An electron and a repulsive charge in a hard sphere with an axial octupole and an electric field

In atomic units and without spin, H = ½p² + 1/r + 0.04(2z³ − 3x²z − 3y²z) + 0.7z in the continuum ball r < 3, with ψ = 0 at its wall. Enclose E, the lowest level with L_z = 0. Levels are counted within that sector.

Bounds are rounded outwards (lower ones and floors down, upper ones up). Gaps come from the printed numbers.

Split off U = 0.04(2z³ − 3x²z − 3y²z) + 0.7z, which is at least −2.16 − 2.1 = −4.26 in the ball. The rest separates, and local energies bound its first levels:
level | orbital | at least | with U = −4.26
1 | 1s | 1.279 | −2.981
2 | 2p | 1.720 | −2.540
3 | 3d | 2.382 | −1.878
4 | 2s | 3.173 | −1.087
5 | 4f | 3.214 | −1.046
6 | 3p | 4.083 | −0.177
7 | 5g | 4.197 | −0.063
8 | 4d | 5.267 | 1.007
9 | 6h | 5.324 | 1.064
10 | 3s | 6.067 | 1.807
11 | 7i | 6.588 | 2.328

Try f = (3 − r)Y(0, 0), where Y(ℓ, m) are normalized spherical harmonics with Condon–Shortley signs.
  (2z³ − 3x²z − 3y²z)Y(0, 0) = r³[(2√7/7)Y(3, 0)], and ⟨r³⟩ = 135/28.
  zY(0, 0) = r[(√3/3)Y(1, 0)], and ⟨r⟩ = 3/2.
With ⟨½p²⟩ = 5/9 and ⟨1/r⟩ = 5/6, E ≤ 5/9 + 5/6 ≤ 1.389, and the variance is 1.124. Temple's bound E ≥ ⟨H⟩ − variance/(ρ − ⟨H⟩) needs a floor ρ under level 2 but above ⟨H⟩, and −2.540 is too low.

To raise it, replace U by sU − 4.26(1 − s), so that every level rises with s. A floor ρ for one level then stays valid at larger s. There, each negative root of (H − ρ)v = μ(H − ρ)²v in a basis gives a floor ρ + 1/μ for one of the levels below (Lehmann). With 105 polynomials, and each s chosen beforehand from their Ritz values:
s | floor used | new floors, from level 1 | seconds, given the matrices
0.1 | 2.328 for level 11 | −2.566, −2.116, −1.450, −0.672, −0.612, 0.245, 0.366, 1.429, 1.495, 2.231 | 0.006
0.25 | 2.231 for level 10 | −1.987, −1.486, −0.804, −0.070, 0.047, 0.867, 1.019, 2.050, 2.154 | 0.005
0.45 | 2.050 for level 8 | −1.282, −0.660, 0.057, 0.721, 0.917, 1.683, 1.897 | 0.005
0.6 | 1.683 for level 6 | −0.794, −0.052, 0.694, 1.308, 1.561 | 0.005
0.65 | 1.561 for level 5 | −0.638, 0.148, 0.904, 1.503 | 0.005
0.75 | 1.503 for level 4 | −0.334, 0.545, 1.319 | 0.004
0.9 | 1.319 for level 3 | 0.103, 1.130 | 0.004
With ρ = 1.130 as the floor for level 2, the single function f still gives nothing. Four orthogonal functions, each normalized, do better:
function | row of H | row of H² | coefficient
(3 − r)Y(0, 0) | 1.389, 0.648, 0, 0.201 | 3.053, 1.890, 0.799, 0.952 | −5
r(3 − r)Y(1, 0) | 0.648, 1.750, 0.936, 0 | 1.890, 4.971, 4.149, 1.450 | 5
r²(3 − r)Y(2, 0) | 0, 0.936, 2.500, 0.960 | 0.799, 4.149, 9.898, 6.149 | −3
r³(3 − r)Y(3, 0) | 0.201, 0, 0.960, 3.514 | 0.952, 1.450, 6.149, 19.205 | 1
That mixture has ⟨H⟩ ≈ 36.239/60 ≈ 0.604, ⟨H²⟩ ≈ 81.973/60 ≈ 1.366 and variance 1.00, so −1.3 ≤ E ≤ 0.7.

Lehmann's lower bound is Temple's for the best mixture. Here it and Ritz's upper bound use polynomials in r, x, y and z that vanish at the wall, and Δ ≈ 1.13 is the distance to level 2.
degree | functions | Lehmann from 1.130 | Ritz | gap/Δ | seconds, given the matrices
1 | 1 | no bound | 1.389 | – | 0.003
2 | 3 | −0.8 | 0.8 | 1.4 | 0.003
3 | 6 | −0.19 | 0.56 | 0.66 | 0.003
4 | 10 | 0.18 | 0.45 | 0.24 | 0.004
5 | 15 | 0.29 | 0.41 | 0.11 | 0.004
7 | 28 | 0.371 | 0.385 | 0.012 | 0.004
9 | 45 | 0.38280 | 0.38351 | 6.3e-4 | 0.005
11 | 66 | 0.383448 | 0.383470 | 1.9e-5 | 0.006
14 | 105 | 0.383469188 | 0.383469240 | 4.6e-8 | 0.009
The first floor, −2.540, is below E itself.

The best function has ⟨2z³ − 3x²z − 3y²z⟩ ≈ −7.91 (f has 0) and ⟨z⟩ ≈ −1.68 (f has 0), and its largest weights are 0.4131 on Y(1, 0), 0.3393 on Y(0, 0), 0.1768 on Y(2, 0), 0.0543 on Y(3, 0) and 0.0134 on Y(4, 0) (uncertified).

Scaling the applied fields:
factor | steps in s | level 2's floor before | after | lower | upper
0.1 | 1 | 1.294 | 1.718 | 1.26811 | 1.26812
0.3 | 2 | 0.442 | 1.704 | 1.17873 | 1.17874
0.7 | 5 | −1.262 | 1.625 | 0.79367 | 0.79368
1 | 7 | −2.540 | 1.130 | 0.38346 | 0.38347
At factor 1.3 no bound was found.